Ground-state phase diagram of the Ising model on the rectangular lattice

The infinite rectangular lattice consists of the integer points (x, y), with metric R² = x² + 2y². Each site has a spin σ = ±1, and H = Σ J σᵢσⱼ − Σ h σᵢ, counting each pair once, with couplings labelled by symmetry class.

class | R² | example | pairs per site
1 | 1 | (0,0) to (1,0) | 1
2 | 2 | (0,0) to (0,1) | 1

Bound the ground-state energy per site, E₀, for all real J₁, J₂ and h.

With spatial averages M = ⟨σ⟩ and C = ⟨σᵢσⱼ⟩, the energy per site is E = −hM + J₁C₁ + J₂C₂. An inequality that holds in every state of a small cluster can be averaged over all the cluster's symmetry images. That makes it a linear constraint on these moments in any configuration, periodic or not. Below, a, b, c, … are the values on a cluster's sites, in order, and brackets give the classes of their pairs. A star marks the image under reversal of all spins.

On the pair a (0,0), b (0,1) [in class 2], L₁ = ⟨(1−a)(1−b)⟩ = 1 − 2M + C₂ ≥ 0.
On (0,0), (1,0) [in class 1], L₂ = ⟨(1−a)(1−b)⟩ = 1 − 2M + C₁ ≥ 0.

These and their starred images, with the obvious 1 − C₁ ≥ 0 and 1 − C₂ ≥ 0, enclose a polytope with 5 vertices, listed here up to reversal. As E is linear, its least value at a vertex bounds E₀ from below.

vertex | k with Lₖ = 0 | M | C₁ | C₂ | E
I | 1, 2 | 1 | 1 | 1 | J₁ + J₂ − h
II | 1, 1* | 0 | 1 | −1 | J₁ − J₂
III | 2, 2* | 0 | −1 | 1 | J₂ − J₁
IV | 1, 1*, 2, 2* | 0 | −1 | −1 | −J₁ − J₂

Periodic structures realize these:
I: σ = +1 everywhere.
II: σ = −1 only where y ≡ 0 mod 2 (2-site cell).
III: σ = −1 only where x ≡ 0 mod 2 (2-site cell).
IV: σ = −1 only where x + y ≡ 0 mod 2 (2-site cell).

As all 5 are realized, the bound is always exact. A realized vertex is a ground state wherever no adjacent vertex (in brackets) is lower:
I: h ≥ 0 (I*), h ≥ 2J₂ (II), h ≥ 2J₁ (III), h ≥ 2J₁ + 2J₂ (IV).
II: 2J₂ ≥ h (I), 2J₂ + h ≥ 0 (I*), J₁ ≤ 0 (IV).
III: 2J₁ ≥ h (I), 2J₁ + h ≥ 0 (I*), J₂ ≤ 0 (IV).
IV: 2J₁ + 2J₂ ≥ h (I), 2J₁ + 2J₂ + h ≥ 0 (I*), J₁ ≥ 0 (II), J₂ ≥ 0 (III).

The last table starts from the box in which each moment has its own range, and admits the Lₖ by cluster size. It counts the region's vertices and those that a structure realizes. The searches whose results were kept took under 0.01 s, with candidate clusters and inequalities already listed.

inequalities | vertices | realized | relative volume
none | 8 | 2 | 3.00
up to 2 sites | 5 | 5 | 1.00